The hyperfine ground state of a trapped electron with 48 nuclei

A spin 1/2, S₁, has H = Σ A S₁·I (model values, MHz) with 12 × ²³Na (I = 3/2, A = 60), 12 × ³⁹K (I = 3/2, A = 20), 12 × ³⁵Cl (I = 3/2, A = 15) and 12 × ¹⁹F (I = 1/2, A = 8). Bound the lowest energy E₀.

Bounds are rounded outwards (lower ones down, upper ones up), term by term in the sums for δ. Errors come from the printed bounds.

E₀ is at least the sum of the minima of H's parts, and for spins a ≤ b a dot product lies between −a(b+1) and ab. Nucleus by nucleus, E₀ ≥ −12×60×(1/2)×(3/2 + 1) − 12×20×(1/2)×(3/2 + 1) − 12×15×(1/2)×(3/2 + 1) − 12×8×(1/2)×(1/2 + 1) = −1497.

Call the groups' total spins S₂ to S₅. A star of bonds has no sign problem, so by Perron–Frobenius the ground state has each at its largest size, K = 12×3/2 = 18 for S₂, 12×3/2 = 18 for S₃, 12×3/2 = 18 for S₄ and 12×1/2 = 6 for S₅. Lieb–Mattis gives its total spin, S = |18 + 18 + 18 + 6 − 1/2| = 119/2. The collinear state gives E₀ ≤ −(1/2)×(60×18 + 20×18 + 15×18 + 8×6) = −879, and group by group E₀ ≥ −60×(1/2)×(18 + 1) − 20×(1/2)×(18 + 1) − 15×(1/2)×(18 + 1) − 8×(1/2)×(6 + 1) = −930.5.

Slice the couplings into nested layers, each with one coupling to a sum of spins S(…):
  40 S₁·S₂ ≥ −40×(1/2)×(18 + 1) = −380
  5 S₁·S(2,3) ≥ −5×(1/2)×(36 + 1) = −92.5
  7 S₁·S(2,3,4) ≥ −7×(1/2)×(54 + 1) = −192.5
  8 S₁·S(2,3,4,5) ≥ −8×(1/2)×(60 + 1) = −244
So E₀ ≥ −909.

For spin 1/2 and A > 0 the ground state has every group up and the central spin down, mixed with single flip-flops. Its energy is −ΣAK/2 − δ, where the secular equation reads δ = Σ A²K/(2ΣAK + 2δ − A). Here 2ΣAK = 3516 and A²K = 60²×18 = 64800, 20²×18 = 7200, 15²×18 = 4050, 8²×6 = 384. The right side falls with δ, so upper and lower bounds alternate, starting from half the largest A:
  δ ≤ 30 gives δ ≥ 64800/3516 + 7200/3556 + 4050/3561 + 384/3568 ≥ 18.43 + 2.02 + 1.13 + 0.1 = 21.68
  δ ≥ 21.68 gives δ ≤ 64800/3499.36 + 7200/3539.36 + 4050/3544.36 + 384/3551.36 ≤ 18.52 + 2.04 + 1.15 + 0.11 = 21.82
So E₀ ≥ −(3516/4 + 21.82) = −900.82, and E₀ ≤ −900.68.

From above, couple spins of sizes a and b to c (a ⊗ b → c), step by step. In a coupled state Sᵢ acts as gᵢS(X) (projection theorem), with g = 1 at first. Joining X to Y adds the energy G times the product S(X)·S(Y), where G = Σ A gᵢgⱼ over the bonds between them:
  Align S(2,3) to 36: g = 1/2.
  Align S(4,5) to 24: g = 1/4 for spin 6 and 3/4 for spin 18.
  S₁ with S(2,3), 1/2 ⊗ 36 → 71/2: product (1295.75 − 0.75 − 1332)/2 = −18.5, G = 60×(1/2) + 20×(1/2) = 40, energy −740; g scales by (0.75 − 18.5)/1295.75 = −1/73 and 74/73.
  S(1,2,3) with S(4,5), 71/2 ⊗ 24 → 119/2: product (3599.75 − 1295.75 − 600)/2 = 852, G = 15×(−1/73)×(3/4) + 8×(−1/73)×(1/4) = −53/292, energy −11289/73.
So E₀ ≤ −740 − 11289/73 = −65309/73, with S = 119/2.

Diagonalizing 5 states certifies −900.802 ≤ E₀ ≤ −900.801 MHz. Measured from the upper end, and relative to the 21.801 that it gains below the collinear state, the errors are 2735% for nuclei, 136% for groups, 38% for layers, 0.087% for δ's lower bound on E₀ and 28% for the coupled state. At total Sᶻ = 119/2, ⟨Sᶻ⟩ ≈ −0.488 for S₁, 17.990 for S₂, 17.999 for S₃, 17.999 for S₄ and 6.000 for S₅.